Be³⁺ in an anisotropic trap, odd in z: a two-sided bound from Temple's inequality, and the terms that raise the lower bound

An electron moves at distance r from a charge 4 fixed at the origin, and at distance ρ from the z axis. A harmonic trap centred on the origin has frequency 8 along z and 2.5 across. E is the lowest level with angular momentum 0 about the z axis that is odd in z. In atomic units
  H = −∇²/2 + V, with V = −4/r + 25ρ²/8 + 32z².
The task is to bound E from both sides, without a basis set. Proved bounds are rounded outwards at each step, starting from unrounded values. The window and the final percentages come from the printed energies, and a number after “at most” is rounded up.

The configurations are 0 ≤ ρ ≤ r, and V = −4/r + 32r² − 231ρ²/8. The lowest state is unique and has no nodes beyond those that its symmetry forces, so it is χ times a function of r and ρ, where χ = z. As ∇²χ = 0, ∇²(χf) = χΔf, where Δf = ∇²f + 2∇χ·∇f/χ. Then
  |∇r|² = 1, |∇ρ|² = 1, ∇r·∇ρ = ρ/r, Δr = 4/r, Δρ = 1/ρ.

Let E₁ be the next level among states of this form, or the start of their continuum if there is none. On these states (H − E)(H − E₁) ≥ 0, as no level lies between. For a trial state with mean ⟨H⟩ < E₁ and variance σ² = ⟨H²⟩ − ⟨H⟩², that gives
  ⟨H⟩ − σ²/(E₁ − ⟨H⟩) ≤ E ≤ ⟨H⟩ (Temple's inequality).
E₁ may be replaced by a proved lower bound that is still above ⟨H⟩, but not by a variational estimate, which is too high. So first bound E₁ from below.

Share the kinetic energy between K = −κ∇²/2 − 4/r and L = −η²∇²/2 + 25ρ²/8 + 32z², with κ + η² = 1.
Take K first. This is hydrogen-like, with levels −8/(κn²), and among all states with this symmetry there is one with n = 2 below those with n = 3. So its two lowest levels are at least K₀ = −2/κ and K₁ = −8/(9κ).
Now take L. This is an oscillator with frequencies 2.5η across the axis and 8η along it. So its two lowest levels are at least L₀ = 14.5η and L₁ = 19.5η.
By Weyl's inequality, E₁ is at least K₁ + L₀ and at least K₀ + L₁. Scan η from 0 to 0.95 in steps of 0.05. Some of the results, including the best, are:
  η | K₁ + L₀ | K₀ + L₁
  0 | −0.89 | −2.00
  0.3 | 3.37 | 3.65
  0.6 | 7.31 | 8.57
  0.9 | 8.37 | 7.02
  0.75 | 8.84 | 10.05
The best is η = 0.75, which proves E₁ ≥ 10.05.

Another way is to use 1/r ≤ 1/ρ, where ρ is the distance from the axis, and leave out the trap across it. The motions along and across the axis then separate. Across it, there is a two-dimensional hydrogen-like atom, with levels −8/n², and with this angular momentum the lowest two have n = 1/2 and 3/2, and are −32 and −32/9. Along it, there is an oscillator of frequency 8, whose two lowest levels of this symmetry are 12 and 28. Exciting one or the other gives at least 8.44 or −4.00, which proves E₁ ≥ −4.00.

The better of these is E₁ ≥ 10.05. Now take ψ = χP exp(−S). For any function g,
  H(χg exp(−S)) = χ(Wg + ∇S·∇g − Δg/2) exp(−S), with W = V + ΔS/2 − |∇S|²/2.
The variance is the mean square of Hψ/ψ − ⟨H⟩, the deviation of the local energy. Each round shows how much of it lies in a few regions, but chooses its term by scanning a fixed list of 20 terms for P and 3 for S, with S limited to three terms in all. A constant in a denominator is tried at two values, and the better is used. Terms are ranked by the lower bound that they give. The best term, one of the next four, the one with the lowest ⟨H⟩ and a few drawn at random are shortlisted and optimized more thoroughly, and the best of them is kept. A large variational calculation, which is no part of the proof, is done first to set the regions and the constants, to measure gains and to judge when to stop.
The tables below are only computed. Those of the shortlists use unrounded values, and leave out near-ties with the best. For each state that is kept, P is optimized again after S is rounded, and ⟨H⟩ and σ² are enclosed by quadrature with rigorous error bounds.

Start with S = 4.7r and P = 1. The local energy is
  W = 5.4/r − 11.045 + 32r² − 28.875ρ²,
so its mean and variance follow from those of its terms, which are shown rounded:
  term | mean | covariances with the terms so far
  1/r | 2.350 | 1.841
  r² | 0.3395 | −0.2660, 0.09990
  ρ² | 0.1358 | −0.1064, 0.03996, 0.03074
Then ⟨H⟩ ≈ 8.588 and σ² ≤ 49.1. Temple's correction is at most 49.1/1.46 ≤ 33.7, which proves −25.2 ≤ E ≤ 8.59.

Round 1. Of four regions, which may overlap, those with the most variance are:
  region | probability | share of σ² | mean deviation there
  r < 0.3 | 16% | 42% | 7
  r > 0.8 | 13% | 38% | 6
  ρ < 0.12 | 14% | 38% | 6
With S = αr, some shortlisted terms for P have these values of ∇S·∇g − Δg/2:
  g = ρ²/(1 + r²): −2/(1 + r²) + 2αρ²/(r(1 + r²)) + 9ρ²/(1 + r²)² − 2αrρ²/(1 + r²)² − 4r²ρ²/(1 + r²)³
  g = ρ⁴/(0.3 + r)²: −8ρ²/(0.3 + r)² + 4αρ⁴/(r(0.3 + r)²) + 12ρ⁴/(r(0.3 + r)³) − 2αρ⁴/(0.3 + r)³ − 3ρ⁴/(0.3 + r)⁴
With all the parameters optimized again for each shortlisted term:
  term | its coefficient | ⟨H⟩ | σ² | lower bound
  ρ²/(1 + r²) in P | 6.5 | 7.831 | 29.8 | −5.6
  r² in S | 2.9 | 7.757 | 7.14 | 4.65
  ρ⁴/(0.3 + r)² in P | 4.8 | 8.233 | 46.2 | −17.2
  r² − ρ² in S | 2.6 | 7.367 | 3.69 | 5.99
Keep r² − ρ² in S. Rounded, S = 2.7r + 2.6(r² − ρ²) and P = 1.
Then ⟨H⟩ ≈ 7.356 and σ² ≤ 3.68. Temple's correction is at most 3.68/2.69 ≤ 1.37, which proves 5.98 ≤ E ≤ 7.36.

Round 2. Of four regions, which may overlap, those with the most variance are:
  region | probability | share of σ² | mean deviation there
  r < 0.3 | 9% | 22% | 1.9
  r > 0.8 | 22% | 51% | 2.0
  ρ > 0.8 | 12% | 46% | 2.9
With S = αr + β(r² − ρ²), some shortlisted terms for P have these values of ∇S·∇g − Δg/2:
  g = 1/(0.2 + r²): 5/(0.2 + r²)² − 2αr/(0.2 + r²)² − 4βr²/(0.2 + r²)² + 4βρ²/(0.2 + r²)² − 4r²/(0.2 + r²)³
  g = ρ²/r: −2/r + 3ρ²/r³ + αρ²/r² − 2βρ²/r + 2βρ⁴/r³
  g = ρ⁴: 4αρ⁴/r − 8ρ²
  g = ρ²/(1 + r²): −2/(1 + r²) + 2αρ²/(r(1 + r²)) + 9ρ²/(1 + r²)² − 2αrρ²/(1 + r²)² − 4βr²ρ²/(1 + r²)² + 4βρ⁴/(1 + r²)² − 4r²ρ²/(1 + r²)³
With all the parameters optimized again for each shortlisted term:
  term | its coefficient | ⟨H⟩ | σ² | lower bound
  r² in S | 1.2 | 7.0990 | 0.120 | 7.058
  1/(0.2 + r²) in P | −0.11 | 7.1297 | 0.890 | 6.825
  ρ²/r in P | −0.46 | 7.2095 | 1.61 | 6.643
  ρ⁴ in P | −0.034 | 7.3279 | 3.16 | 6.169
  ρ²/(1 + r²) in P | −1.3 | 7.1408 | 0.810 | 6.862
  ρ⁴/(0.3 + r)² in P | −0.32 | 7.2636 | 2.39 | 6.405
Keep r² in S. Rounded, S = 1.8r + 2.06(r² − ρ²) + 1.2r² and P = 1.
Then ⟨H⟩ ≈ 7.09905 and σ² ≤ 0.121. Temple's correction is at most 0.121/2.95 ≤ 0.0411, which proves 7.0579 ≤ E ≤ 7.0991.

Round 3. Of four regions, which may overlap, those with the most variance are:
  region | probability | share of σ² | mean deviation there
  r > 0.8 | 13% | 40% | −0.03
  ρ < 0.12 | 8% | 17% | −0.39
  ρ > 0.8 | 5% | 19% | −0.46
With S = αr + β(r² − ρ²) + γr², some shortlisted terms for P have these values of ∇S·∇g − Δg/2:
  g = rρ⁴: −8rρ² − 6ρ⁴/r + 5αρ⁴ + 2βrρ⁴ − 2βρ⁶/r + 10γrρ⁴
  g = ρ⁴: −8ρ² + 4αρ⁴/r + 8γρ⁴
  g = r² − ρ²: −3 + 2αr − 2αρ²/r + 4βr² − 4βρ² + 4γr² − 4γρ²
  g = r: −2/r + α + 2βr − 2βρ²/r + 2γr
  g = 1/(1 + r²): 5/(1 + r²)² − 2αr/(1 + r²)² − 4βr²/(1 + r²)² + 4βρ²/(1 + r²)² − 4γr²/(1 + r²)² − 4r²/(1 + r²)³
With all the parameters optimized again for each shortlisted term:
  term | its coefficient | ⟨H⟩ | σ² | lower bound
  rρ⁴ in P | 0.054 | 7.09789 | 0.107 | 7.0615
  ρ⁴ in P | 0.16 | 7.09713 | 0.0895 | 7.0668
  ρ²/(0.2 + r²) in P | −0.14 | 7.09565 | 0.0412 | 7.0817
  r² − ρ² in P | 0.91 | 7.09692 | 0.0542 | 7.0786
  r in P | −0.48 | 7.09980 | 0.112 | 7.0618
  1/(1 + r²) in P | −0.28 | 7.09965 | 0.103 | 7.0647
Keep ρ²/(0.2 + r²) in P. Rounded, S = 1.7r + 2.3(r² − ρ²) + 1.11r² and P = 1 − 0.14ρ²/(0.2 + r²).
Then ⟨H⟩ ≈ 7.09566 and σ² ≤ 0.0414. Temple's correction is at most 0.0414/2.95 ≤ 0.0141, which proves 7.0815 ≤ E ≤ 7.0957.

Round 4. Of four regions, which may overlap, those with the most variance are:
  region | probability | share of σ² | mean deviation there
  r < 0.3 | 9% | 46% | 0.09
  r > 0.8 | 13% | 28% | 0.10
  ρ < 0.12 | 8% | 45% | −0.08
With S = αr + β(r² − ρ²) + γr², some shortlisted terms for P have these values of ∇S·∇g − Δg/2:
  g = ρ⁴/r²: −8ρ²/r² + 9ρ⁴/r⁴ + 2αρ⁴/r³ − 4βρ⁴/r² + 4βρ⁶/r⁴ + 4γρ⁴/r²
  g = ρ⁴/r: −8ρ²/r + 5ρ⁴/r³ + 3αρ⁴/r² − 2βρ⁴/r + 2βρ⁶/r³ + 6γρ⁴/r
  g = 1/(0.3 + r): 2/(r(0.3 + r)²) − α/(0.3 + r)² − 2βr/(0.3 + r)² + 2βρ²/(r(0.3 + r)²) − 2γr/(0.3 + r)² − 1/(0.3 + r)³
  g = r³: −9r + 3αr² + 6βr³ − 6βrρ² + 6γr³
With all the parameters optimized again for each shortlisted term:
  term | its coefficient | ⟨H⟩ | σ² | lower bound
  ρ⁴/r² in P | 0.053 | 7.095475 | 0.0374 | 7.0828
  ρ⁴/r in P | 0.063 | 7.095524 | 0.0381 | 7.0826
  1/(0.3 + r) in P | 0.096 | 7.095204 | 0.00852 | 7.09232
  r³ in P | −0.087 | 7.095776 | 0.0283 | 7.08619
Keep 1/(0.3 + r) in P. Rounded, S = 1.3r + 2.34(r² − ρ²) + 1.31r² and P = 1 − 0.19ρ²/(0.2 + r²) + 0.098/(0.3 + r).
Then ⟨H⟩ ≈ 7.095246 and σ² ≤ 0.00878. Temple's correction is at most 0.00878/2.95 ≤ 0.00298, which proves 7.09226 ≤ E ≤ 7.09525.

Round 5. Of four regions, which may overlap, those with the most variance are:
  region | probability | share of σ² | mean deviation there
  r > 0.8 | 13% | 55% | −0.02
  ρ < 0.12 | 8% | 12% | −0.02
  ρ > 0.8 | 5% | 44% | −0.15
With S = αr + β(r² − ρ²) + γr², some shortlisted terms for P have these values of ∇S·∇g − Δg/2:
  g = ρ²/r: −2/r + 3ρ²/r³ + αρ²/r² − 2βρ²/r + 2βρ⁴/r³ + 2γρ²/r
With all the parameters optimized again for each shortlisted term:
  term | its coefficient | ⟨H⟩ | σ² | lower bound
  ρ²/r in P | no gain (meaning under about 1% of what is left to gain)
  r in P | −0.093 | 7.095188 | 0.00837 | 7.09236
  ρ⁴/r in P | 0.095 | 7.094832 | 0.00188 | 7.09420
  rρ⁴ in P | 0.027 | 7.094940 | 0.00476 | 7.09333
Keep ρ⁴/r in P. Rounded, S = 1.29r + 2.23(r² − ρ²) + 1.407r² and P = 1 − 0.16ρ²/(0.2 + r²) + 0.102/(0.3 + r) + 0.09ρ⁴/r.
Then ⟨H⟩ ≈ 7.0948402 and σ² ≤ 0.00194. Temple's correction is at most 0.00194/2.95 ≤ 6.58×10⁻⁴, which proves 7.094182 ≤ E ≤ 7.094841.
Only five rounds were planned, so stop here.

The window is 6.6×10⁻⁴ wide. The large variational calculation gives E ≈ 7.094794 and E₁ ≤ 14.7 (computed). So 93% of the window lies below E, and a better bound on E₁ could cut Temple's correction by at most 62%.